Testing the harmonic approximation for a cosh-type well on the line

(a) A particle on the line has H = −d²/dx² + V with V = (1/4) cosh²x (ħ²/2m = 1). E₀ is its lowest energy. Let C be the estimate of E₀ from the harmonic approximation at the minimum of V. Prove or refute the claim E₀ ≥ C.
(b) As in (a), with V = (1/2) cosh²x.
(c) As in (a), with V = 4 cosh²x.

Bounds are rounded outwards (lower ones down, upper ones up), and in the proof C is rounded towards E₀. Gaps and percentages come from the rounded numbers as printed.

(a) The ground state has no node, so work among even states. Put y = sech²x ∈ (0, 1], so that y′ = −2y tanh x, tanh²x = 1 − y and V = 1/(4y).

V is least at x = 0, where V ≈ 1/4 + (1/4)x², a 1-dimensional oscillator. So C = 1/4 + (1/2) = 3/4 = 0.75.

For real W(x), integrating ‖ψ′ + Wψ‖² by parts gives H = A†A + U, with A = d/dx + W and U = V + W′ − W². As A†A ≥ 0, E₀ ≥ inf U, and a number lies under U if the difference can be written with no negative term. With W = (a + by) tanh x, U = 1/(4y) − a² + (a² − 2ab + a − 2b)y + (2ab − b² + 3b)y² + b²y³, and inf U is largest near a = 0.963 and b = −0.441. For W = (1 − 12y/25) tanh x,
  W′ = 49y/25 − 36y²/25 and W² = 1 − 49y/25 + 744y²/625 − 144y³/625
  U = 1/(4y) − 1 + 98y/25 − 1644y²/625 + 144y³/625
  y(U − 77/100) = 1/4 − 177y/100 + 98y²/25 − 1644y³/625 + 144y⁴/625 = (1 − y)[(y − 1/3)²(1404/625 − 144y/625) + 1/2500 + 2y/625] ≥ 0
so E₀ ≥ 77/100 = 0.77. That exceeds C, so the claim is true here.

Upper bound. The mean energy of any trial state is at least E₀. The state ψ = (sech x)^a has ⟨yⁿ⁺¹⟩/⟨yⁿ⟩ = 2(a + n)/(2a + 2n + 1), and kinetic energy a²/(2a + 1). So ⟨H⟩ = a²/(2a + 1) + (2a − 1)/(8(a − 1)), which has a minimum near a = 1.52, and a = 3/2 gives E₀ ≤ 9/16 + 1/2 = 17/16 < 1.063.

A more flexible state does better. Take ψ = (1 − y/2)φ with φ = sech²x, so that ψ′/φ = (2y − 2) tanh x. Averaging over the normalized φ², ⟨yⁿ⁺¹⟩/⟨yⁿ⟩ = 2(n + 2)/(2n + 5), so ⟨1/y⟩ = 3/2, ⟨y⟩ = 4/5, ⟨y²⟩ = 24/35 and ⟨y³⟩ = 64/105. Then
  norm = ⟨1 − y + y²/4⟩ = 1 − 4/5 + 6/35 = 13/35
  kinetic = ⟨4 − 12y + 12y² − 4y³⟩ = 4 − 48/5 + 288/35 − 256/105 = 4/21
  potential = ⟨1/(4y) − 1/4 + y/16⟩ = 3/8 − 1/4 + 1/20 = 7/40
and E₀ ≤ (4/21 + 7/40)/(13/35) = 307/312 < 0.984.

So 0.770 ≤ E₀ ≤ 0.984, a gap of 31% of the zero-point energy (0.691). Numerically (uncertified) E₀ ≈ 0.9414. On the same scale the lower bound misses it by 25%, and the upper bounds 1.063 and 0.984 by 18% and 6.2%. C = 0.75 lies below the numerical E₀ by 28% of that scale.

(b) Put y = sech²x ∈ (0, 1], so that y′ = −2y tanh x, tanh²x = 1 − y and V = 1/(2y).

V is least at x = 0, where V ≈ 1/2 + (1/2)x², a 1-dimensional oscillator. So C = 1/2 + √(1/2) = 1/2 + √2/2 < 1.208.

With W = (a + by) tanh x, U = 1/(2y) − a² + (a² − 2ab + a − 2b)y + (2ab − b² + 3b)y² + b²y³, and inf U is largest near a = 1.31 and b = −0.559. For W = (4/3 − 7y/12) tanh x,
  W′ = 5y/2 − 7y²/4 and W² = 16/9 − 10y/3 + 91y²/48 − 49y³/144
  U = 1/(2y) − 16/9 + 35y/6 − 175y²/48 + 49y³/144
  y(U − 31/25) = 1/2 − 679y/225 + 35y²/6 − 175y³/48 + 49y⁴/144 = (y − 2/5)²[(1 − y)(91/30 − 49y/144) + 77/4800] + (49/1600)(y − 22/35)² ≥ 0
so E₀ ≥ 31/25 = 1.24. That exceeds C, so the claim is true here.

Upper bound. The state ψ = (sech x)^a has ⟨yⁿ⁺¹⟩/⟨yⁿ⟩ = 2(a + n)/(2a + 2n + 1), and kinetic energy a²/(2a + 1). So ⟨H⟩ = a²/(2a + 1) + (2a − 1)/(4(a − 1)), which has a minimum near a = 1.73, and a = 2 gives E₀ ≤ 4/5 + 3/4 = 31/20 = 1.55.

A more flexible state does better. Take ψ = (1 − y/3)φ with φ = sech²x, so that ψ′/φ = (4y/3 − 2) tanh x. Averaging over the normalized φ², ⟨yⁿ⁺¹⟩/⟨yⁿ⟩ = 2(n + 2)/(2n + 5), so ⟨1/y⟩ = 3/2, ⟨y⟩ = 4/5, ⟨y²⟩ = 24/35 and ⟨y³⟩ = 64/105. Then
  norm = ⟨1 − 2y/3 + y²/9⟩ = 1 − 8/15 + 8/105 = 19/35
  kinetic = ⟨4 − 28y/3 + 64y²/9 − 16y³/9⟩ = 4 − 112/15 + 512/105 − 1024/945 = 44/135
  potential = ⟨1/(2y) − 1/3 + y/18⟩ = 3/4 − 1/3 + 2/45 = 83/180
and E₀ ≤ (44/135 + 83/180)/(19/35) = 2975/2052 < 1.450.

So 1.240 ≤ E₀ ≤ 1.450, a gap of 23% of the zero-point energy (0.909). Numerically (uncertified) E₀ ≈ 1.4091. On the same scale the lower bound misses it by 19%, and the upper bounds 1.550 and 1.450 by 16% and 4.5%. C ≈ 1.2071 lies below the numerical E₀ by 22% of that scale.

(c) Put y = sech²x ∈ (0, 1], so that y′ = −2y tanh x, tanh²x = 1 − y and V = 4/y.

V is least at x = 0, where V ≈ 4 + 4x², a 1-dimensional oscillator. So C = 4 + 2 = 6.

With W = (a + by) tanh x, U = 4/y − a² + (a² − 2ab + a − 2b)y + (2ab − b² + 3b)y² + b²y³, and inf U is largest near a = 3.34 and b = −1.24. For W = (27/8 − 5y/4) tanh x,
  W′ = 47y/8 − 15y²/4 and W² = 729/64 − 1269y/64 + 10y² − 25y³/16
  U = 4/y − 729/64 + 1645y/64 − 55y²/4 + 25y³/16
  y(U − 97/16) = 4 − 1117y/64 + 1645y²/64 − 55y³/4 + 25y⁴/16 = (y − 3/5)²[(1 − y)(165/16 − 25y/16) + 2031/5632] + (1225/5632)(y − 149/175)² ≥ 0
so E₀ ≥ 97/16 > 6.062. That exceeds C, so the claim is true here.

Upper bound. The state ψ = (sech x)^a has ⟨yⁿ⁺¹⟩/⟨yⁿ⟩ = 2(a + n)/(2a + 2n + 1), and kinetic energy a²/(2a + 1). So ⟨H⟩ = a²/(2a + 1) + 2(2a − 1)/(a − 1), which has a minimum near a = 3.02, and a = 3 gives E₀ ≤ 9/7 + 5 = 44/7 < 6.286.

A more flexible state does better. Take ψ = (1 − y/2)φ with φ = sech⁴x, so that ψ′/φ = (3y − 4) tanh x. Averaging over the normalized φ², ⟨yⁿ⁺¹⟩/⟨yⁿ⟩ = 2(n + 4)/(2n + 9), so ⟨1/y⟩ = 7/6, ⟨y⟩ = 8/9, ⟨y²⟩ = 80/99 and ⟨y³⟩ = 320/429. Then
  norm = ⟨1 − y + y²/4⟩ = 1 − 8/9 + 20/99 = 31/99
  kinetic = ⟨16 − 40y + 33y² − 9y³⟩ = 16 − 320/9 + 80/3 − 960/143 = 512/1287
  potential = ⟨4/y − 4 + y⟩ = 14/3 − 4 + 8/9 = 14/9
and E₀ ≤ (512/1287 + 14/9)/(31/99) = 2514/403 < 6.239.

So 6.062 ≤ E₀ ≤ 6.239, a gap of 7.9% of the zero-point energy (2.23). Numerically (uncertified) E₀ ≈ 6.2265. On the same scale the lower bound misses it by 7.4%, and the upper bounds 6.286 and 6.239 by 2.7% and 0.56%. C = 6 lies below the numerical E₀ by 10% of that scale.